A lower bound worked in full for lithioethylene (LiCHCH₂), (4e, 4o)

The model geometry is planar Cs, with these bond lengths in Å: C1–C2 1.35; Li–C2 1.91; C1–H1 1.10; C1–H2 1.10; C2–H3 1.10. Angles: Li–C2–C1 104°, H1–C1–C2 126°, H2–C1–C2 123°, H3–C2–C1 113°. Dihedral: H1–C1–C2–Li 180°. H is the Coulomb Hamiltonian of 4 electrons in the 4 natural orbitals of a ¹A′ CASSCF/cc-pVDZ solution, with 7 inner orbitals (7 a′) kept full.

Orbitals (Cs labels; main atomic weights):
1 (a′): σ(C1–C2); C2 2p 42%, C1 2p 35%
2 (a″): π(C1–C2); C1 2p 54%, C2 2p 43%
3 (a″): π*(C1–C2); C2 2p 53%, C1 2p 45%
4 (a′): σ*(C1–C2); C2 2p 31%, C1 2s 25%, C1 2p 23%

With E_pq = Σ_σ a†_pσ a_qσ, and leaving out the constant energy of the nuclei and inner orbitals, H = Σ h_pq E_pq + ½ Σ (pq|rs)(E_pq E_rs − δ_qr E_ps). The integrals below, rounded to whole millihartrees (mEh), define this finite model, whose lower bounds say nothing about the continuum. Those not related to them by permutation symmetry are zero.
h₁₁ = −2291, h₂₂ = −1675, h₃₃ = −1442, h₄₄ = −1165, h₁₄ = −35, h₂₃ = −42
(11|11) = 709, (22|22) = 435, (33|33) = 502, (44|44) = 696, (11|22) = 489, (11|33) = 507, (11|44) = 677, (22|33) = 454, (22|44) = 494, (33|44) = 536
(12|12) = 48, (13|13) = 18, (14|14) = 151, (23|23) = 132, (24|24) = 30, (34|34) = 47
(11|14) = 10, (11|23) = 12, (12|13) = 4, (12|24) = 6, (12|34) = 43, (13|24) = 22, (13|34) = 3, (14|22) = 15, (14|23) = 109, (14|33) = 5, (14|44) = 2, (22|23) = 20, (23|33) = 10, (23|44) = 9, (24|34) = 5

Enclose its lowest singlet energy E by a trial state and a certificate short enough to check.

Energy bounds are rounded outwards (lower ones down, upper ones up), and floors on eigenvalues and the certificate's constant are rounded down. Gaps come from the printed energies.

The determinant Φ with occupations |2200⟩ has E₀ = 2h₁₁ + 2h₂₂ + (11|11) + (22|22) + 4(11|22) − 2(12|12) = −4928. These orthogonal functions have its spin:
E₃₂²Φ/2, with coupling to Φ (23|23) = 132, lies −2h₂₂ + 2h₃₃ − (22|22) + (33|33) − 4(11|22) + 4(11|33) + 2(12|12) − 2(13|13) = 665 above it
E₃₂E₄₁Φ, with squared norm 4 and coupling to Φ −2(13|24) + 4(14|23) = 392
E₄₁²Φ/2, with coupling to Φ (14|14) = 151
E₃₁²E₄₂²Φ/4, with coupling to Φ 0
On Φ and these, H − E₀ has the lower triangle [0; 132, 665; 392, 350, 6894; 151, 0, 350, 2295; 0, 151, 392, 132, 2962]. The coefficients 1, −0.17, −0.05, −0.06, 0.02 give E ≤ −4928 − 50.3773/1.0429 ≤ −4976.30. Full CI, which is numerically exact, gives E ≤ −4978.992, so the correlation energy E₀ − E is 50.992 mEh.

On 4 electrons, H is a sum over pairs of K = (h + h′)/3 + v, where h and h′ act on the pair's two electrons and v is their repulsion. A singlet has on average 3 singlet and 3 triplet pairs. Each costs at least K's lowest eigenvalue for its spin (the D condition). The normalized pair 11 has 2×(−2291)/3 + 709 = −818.3, and 12 has (−2291 − 1675)/3 + 489 ± 48. Here are K's blocks, as rounded lower triangles, each with a floor on its eigenvalues that was proved by exact elimination.
Singlet 11, 14, 22, 23, 33, 44: [−818.3; −2.4, −324.0; 48.0, 8.5, −681.7; 5.7, 65.0, 8.5, −453.0; 18.0, 4.2, 132.0, −5.7, −459.3; 151.0, −13.7, 30.0, 7.1, 47.0, −80.7] ≥ −859.4
Singlet 12, 13, 24, 34: [−785.0; 2.0, −719.3; 9.3, 152.0, −422.7; 131.0, −3.7, 0, −286.0] ≥ −817.6
Triplet 12, 13, 24, 34: [−881.0; −6.0, −755.3; 2.7, −66.0, −482.7; −87.0, 9.7, −10.0, −380.0] ≥ −895.9
Triplet 14, 23: [−626.0; 21.0, −717.0] ≥ −721.7
So E ≥ −3×859.4 − 3×895.9 = −5265.9, a gap of 563% of the correlation energy.

Holes give the Q condition. The full shell has the Fock elements F₁₁ = −2291 + 709 + 2×489 − 48 + 2×507 − 18 + 2×677 − 151 = 1547, F₂₂ = −1675 + 435 + 2×489 − 48 + 2×454 − 132 + 2×494 − 30 = 1424, F₃₃ = −1442 + 502 + 2×507 − 18 + 2×454 − 132 + 2×536 − 47 = 1857, F₄₄ = −1165 + 696 + 2×677 − 151 + 2×494 − 30 + 2×536 − 47 = 2717, F₁₄ = 8 and F₂₃ = 21, and the energy tr(h + F) = 972. Its 4 holes have −F for h and the same repulsion, and form 3 singlet and 3 triplet pairs.
Singlet 11, 14, 22, 23, 33, 44: [−322.3; 10.4, −593.3; 48.0, 8.5, −514.3; 5.7, 65.0, 18.4, −507.7; 18.0, 4.2, 132.0, 4.2, −736.0; 151.0, −0.9, 30.0, 7.1, 47.0, −1115.3] ≥ −1147.8
Singlet 12, 13, 24, 34: [−453.3; 9.0, −609.7; 18.3, 152.0, −856.3; 131.0, 5.3, 7.0, −941.7] ≥ −974.7
Triplet 12, 13, 24, 34: [−549.3; 1.0, −645.7; −6.3, −66.0, −916.3; −87.0, 0.7, −3.0, −1035.7] ≥ −1051.0
Triplet 14, 23: [−895.3; 21.0, −771.7] ≥ −898.9
So E ≥ 972 − 3×1147.8 − 3×1051.0 = −5624.4, a gap of 1266%.

Subtracting squares first does better. Let γ_pq = ⟨E_pq⟩ and Γ_pq,rs = Σ_στ ⟨a†_pσ a†_qτ a_sτ a_rσ⟩ = Γ_qp,sr = Γ_rs,pq in a real state, so that ⟨H⟩ = Σ h_pq γ_pq + ½ Σ (pr|qs) Γ_pq,rs. ‖B‖² is ⟨B†B⟩ summed over any spin components, P†_pq = a†_p↑a†_q↓ + a†_q↑a†_p↓ (one term if p = q), and σ_pq = a†_p σ a_q with Pauli's matrices.
s₁ = ‖E₁₄ + 0.34E₂₃ + 0.16E₃₂ + 0.1E₄₁‖² = 0.01γ₁₁ + 0.0256γ₂₂ + 0.1156γ₃₃ + γ₄₄ + 1.01Γ₁₄,₄₁ + 0.1412Γ₂₃,₃₂ + 0.2Γ₁₁,₄₄ + 0.388Γ₁₂,₄₃ + 0.712Γ₁₃,₄₂ + 0.1088Γ₂₂,₃₃
s₂ = ‖E₁₂ + 0.57E₄₃ + 0.06E₁₃‖² = γ₂₂ + 0.3285γ₃₃ + 0.12γ₂₃ + Γ₁₂,₂₁ + 0.0036Γ₁₃,₃₁ + 0.3249Γ₃₄,₄₃ + 0.12Γ₁₂,₃₁ + 1.14Γ₁₃,₂₄ + 0.0684Γ₁₃,₃₄
s₃ = ‖P†₁₁ + 0.27P†₂₂ + 0.08P†₄₄ + 0.06P†₃₃‖² = 1.0829 − γ₁₁ − 0.0729γ₂₂ − 0.0036γ₃₃ − 0.0064γ₄₄ + 0.5Γ₁₁,₁₁ + 0.03645Γ₂₂,₂₂ + 0.0018Γ₃₃,₃₃ + 0.0032Γ₄₄,₄₄ + 0.27Γ₁₁,₂₂ + 0.06Γ₁₁,₃₃ + 0.08Γ₁₁,₄₄ + 0.0162Γ₂₂,₃₃ + 0.0216Γ₂₂,₄₄ + 0.0048Γ₃₃,₄₄
s₄ = ‖σ₁₁ + 0.61σ₂₂ − 0.02σ₁₄‖² = 3γ₁₁ + 1.1163γ₂₂ + 0.0012γ₄₄ − 0.12γ₁₄ − 3Γ₁₁,₁₁ − 1.22Γ₁₂,₁₂ − 2.44Γ₁₂,₂₁ − 0.0008Γ₁₄,₁₄ − 0.0004Γ₁₄,₄₁ − 1.1163Γ₂₂,₂₂ + 0.12Γ₁₁,₁₄ + 0.0488Γ₁₂,₂₄ + 0.0244Γ₁₂,₄₂
s₅ = ‖P†₂₂ − 0.28P†₁₁ + 0.16P†₃₃ + 0.02P†₄₄‖² = 1.1044 − 0.0784γ₁₁ − γ₂₂ − 0.0256γ₃₃ − 0.0004γ₄₄ + 0.0392Γ₁₁,₁₁ + 0.5Γ₂₂,₂₂ + 0.0128Γ₃₃,₃₃ + 0.0002Γ₄₄,₄₄ − 0.28Γ₁₁,₂₂ − 0.0448Γ₁₁,₃₃ − 0.0056Γ₁₁,₄₄ + 0.16Γ₂₂,₃₃ + 0.02Γ₂₂,₄₄ + 0.0032Γ₃₃,₄₄
s₆ = ‖σ₁₄ + 0.46σ₂₃ − 0.11σ₃₂ − 0.08σ₄₁‖² = 0.0192γ₁₁ + 0.0363γ₂₂ + 0.6348γ₃₃ + 3γ₄₄ − 2.0128Γ₁₄,₁₄ − 1.0064Γ₁₄,₄₁ − 0.4474Γ₂₃,₂₃ − 0.2237Γ₂₃,₃₂ + 0.48Γ₁₁,₄₄ + 0.5872Γ₁₂,₃₄ + 0.2936Γ₁₂,₄₃ − 1.8752Γ₁₃,₂₄ − 0.9376Γ₁₃,₄₂ + 0.3036Γ₂₂,₃₃
s₇ = ‖σ₁₄ − 0.6σ₂₂ + 0.39σ₁₁‖² = 0.4563γ₁₁ + 1.08γ₂₂ + 3γ₄₄ + 2.34γ₁₄ − 0.4563Γ₁₁,₁₁ + 0.468Γ₁₂,₁₂ + 0.936Γ₁₂,₂₁ − 2Γ₁₄,₁₄ − Γ₁₄,₄₁ − 1.08Γ₂₂,₂₂ − 2.34Γ₁₁,₁₄ + 2.4Γ₁₂,₂₄ + 1.2Γ₁₂,₄₂
s₈ = ‖E₂₃ − 0.36E₁₄ + 0.12E₃₂ + 0.08E₄₁‖² = 0.0064γ₁₁ + 0.0144γ₂₂ + γ₃₃ + 0.1296γ₄₄ + 0.136Γ₁₄,₄₁ + 1.0144Γ₂₃,₃₂ − 0.0576Γ₁₁,₄₄ + 0.0736Γ₁₂,₄₃ − 0.7008Γ₁₃,₄₂ + 0.24Γ₂₂,₃₃
s₉ = ‖P†₂₃ + 0.75P†₁₄ + 0.5P†₂₂‖² = 3.375 − 0.5625γ₁₁ − 1.25γ₂₂ − γ₃₃ − 0.5625γ₄₄ − γ₂₃ + 0.5625Γ₁₄,₁₄ + 0.5625Γ₁₄,₄₁ + 0.125Γ₂₂,₂₂ + Γ₂₃,₂₃ + Γ₂₃,₃₂ + 0.75Γ₁₄,₂₂ + 1.5Γ₁₄,₂₃ + 1.5Γ₁₄,₃₂ + Γ₂₂,₂₃
s₁₀ = ‖E₁₃ − 0.08E₁₂ + 0.04E₄₃‖² = 0.0064γ₂₂ + 1.0016γ₃₃ − 0.16γ₂₃ + 0.0064Γ₁₂,₂₁ + Γ₁₃,₃₁ + 0.0016Γ₃₄,₄₃ − 0.16Γ₁₂,₃₁ − 0.0064Γ₁₃,₂₄ + 0.08Γ₁₃,₃₄

In ⟨H⟩ − 445s₁ − 163.8s₂ − 296s₃ − 31.4s₄ − 120s₅ − 46s₆ − 4.5s₇ − 57s₈ − 17s₉ − 61.8s₁₀, these coefficients change:
constant: −1.0829×296 − 1.1044×120 − 3.375×17 ≥ −510.45
γ₁₁: −2291 − 0.01×445 + 296 − 3×31.4 + 0.0784×120 − 0.0192×46 − 0.4563×4.5 − 0.0064×57 + 0.5625×17 ≈ −2077.98
γ₂₂: −1675 − 0.0256×445 − 163.8 + 0.0729×296 − 1.1163×31.4 + 120 − 0.0363×46 − 1.08×4.5 − 0.0144×57 + 1.25×17 − 0.0064×61.8 ≈ −1730.16
γ₃₃: −1442 − 0.1156×445 − 0.3285×163.8 + 0.0036×296 + 0.0256×120 − 0.6348×46 − 57 + 17 − 1.0016×61.8 ≈ −1674.21
γ₄₄: −1165 − 445 + 0.0064×296 − 0.0012×31.4 + 0.0004×120 − 3×46 − 3×4.5 − 0.1296×57 + 0.5625×17 ≈ −1757.42
γ₁₄: −70 + 0.12×31.4 − 2.34×4.5 ≈ −76.76
γ₂₃: −84 − 0.12×163.8 + 17 + 0.16×61.8 ≈ −76.77
Γ₁₁,₁₁: 354.5 − 0.5×296 + 3×31.4 − 0.0392×120 + 0.4563×4.5 ≈ 298.05
Γ₁₂,₁₂: 489 + 1.22×31.4 − 0.468×4.5 ≈ 525.2
Γ₁₂,₂₁: 48 − 163.8 + 2.44×31.4 − 0.936×4.5 − 0.0064×61.8 ≈ −43.79
Γ₁₃,₃₁: 18 − 0.0036×163.8 − 61.8 ≈ −44.39
Γ₁₄,₁₄: 677 + 0.0008×31.4 + 2.0128×46 + 2×4.5 − 0.5625×17 ≈ 769.05
Γ₁₄,₄₁: 151 − 1.01×445 + 0.0004×31.4 + 1.0064×46 + 4.5 − 0.136×57 − 0.5625×17 ≈ −264.96
Γ₂₂,₂₂: 217.5 − 0.03645×296 + 1.1163×31.4 − 0.5×120 + 1.08×4.5 − 0.125×17 ≈ 184.5
Γ₂₃,₂₃: 454 + 0.4474×46 − 17 ≈ 457.58
Γ₂₃,₃₂: 132 − 0.1412×445 + 0.2237×46 − 1.0144×57 − 17 ≈ 4.64
Γ₃₃,₃₃: 251 − 0.0018×296 − 0.0128×120 ≈ 248.93
Γ₃₄,₄₃: 47 − 0.3249×163.8 − 0.0016×61.8 ≈ −6.32
Γ₄₄,₄₄: 348 − 0.0032×296 − 0.0002×120 ≈ 347.03
Γ₁₁,₁₄: 20 − 0.12×31.4 + 2.34×4.5 ≈ 26.76
Γ₁₁,₂₂: 48 − 0.27×296 + 0.28×120 = 1.68
Γ₁₁,₃₃: 18 − 0.06×296 + 0.0448×120 ≈ 5.62
Γ₁₁,₄₄: 151 − 0.2×445 − 0.08×296 + 0.0056×120 − 0.48×46 + 0.0576×57 ≈ 20.2
Γ₁₂,₂₄: 12 − 0.0488×31.4 − 2.4×4.5 ≈ −0.33
Γ₁₂,₃₁: 8 − 0.12×163.8 + 0.16×61.8 ≈ −1.77
Γ₁₂,₃₄: 44 − 0.5872×46 ≈ 16.99
Γ₁₂,₄₂: 30 − 0.0244×31.4 − 1.2×4.5 ≈ 23.83
Γ₁₂,₄₃: 218 − 0.388×445 − 0.2936×46 − 0.0736×57 ≈ 27.64
Γ₁₃,₂₄: 86 − 1.14×163.8 + 1.8752×46 + 0.0064×61.8 ≈ −14.08
Γ₁₃,₃₄: 6 − 0.0684×163.8 − 0.08×61.8 ≈ −10.15
Γ₁₃,₄₂: 218 − 0.712×445 + 0.9376×46 + 0.7008×57 ≈ −15.76
Γ₁₄,₂₂: 12 − 0.75×17 = −0.75
Γ₁₄,₂₃: 86 − 1.5×17 = 60.5
Γ₁₄,₃₂: 44 − 1.5×17 = 18.5
Γ₂₂,₂₃: 40 − 17 = 23
Γ₂₂,₃₃: 132 − 0.1088×445 − 0.0162×296 − 0.16×120 − 0.3036×46 − 0.24×57 ≈ 31.94
Γ₂₂,₄₄: 30 − 0.0216×296 − 0.02×120 ≈ 21.21
Γ₃₃,₄₄: 47 − 0.0048×296 − 0.0032×120 ≈ 45.2
Sharing each, unrounded, among its equal moments gives new integrals, and a new K.
Singlet 11, 14, 22, 23, 33, 44: [−789.22; 0.83, −774.37; 1.68, −0.53, −784.45; 5.66, 39.50, −1.83, −672.58; 5.62, 4.24, 31.94, −3.95, −618.28; 20.20, −15.26, 21.21, 7.07, 45.20, −477.56] ≥ −790.99
Singlet 12, 13, 24, 34: [−787.97; −1.68, −788.12; −1.04, −14.92, −638.53; 22.31, −12.87, 1.21, −614.19] ≥ −790.88
Triplet 12, 13, 24, 34: [−700.39; 0.09, −699.34; 0.71, 0.84, −698.53; −5.33, 2.72, −8.79, −601.56] ≥ −700.73
Triplet 14, 23: [−244.46; 21.00, −681.85] ≥ −682.86
So E ≥ −510.45 − 3×790.99 − 3×700.73 = −4985.61, a gap of 13%, and with the short trial state −4985.61 ≤ E ≤ −4976.30.

What each square buys, with the weights optimized afresh each time:
square | E ≥ with those up to it | E ≥ with all but it
s₁ | −5197 | −5091.8
s₂ | −5129.4 | −5128.1
s₃ | −5088.8 | −5103.7
s₄ | −5052.2 | −5061.3
s₅ | −5001.3 | −5039.1
s₆ | −4992.3 | −4997.3
s₇ | −4991.0 | −4987.7
s₈ | −4990.5 | −4987.4
s₉ | −4990.4 | −4990.4
s₁₀ | −4985.2 | −4990.4

A semidefinite program over all squares of aa, a†a† and a†a (DQG) certifies −4980.094 (a gap of 2.2%, in 0.03 s). Adding T1 and T2′, the sums of two squares of cubic operators whose three-electron terms cancel, gives −4979.001 (a gap of 0.018%, in 0.08 s).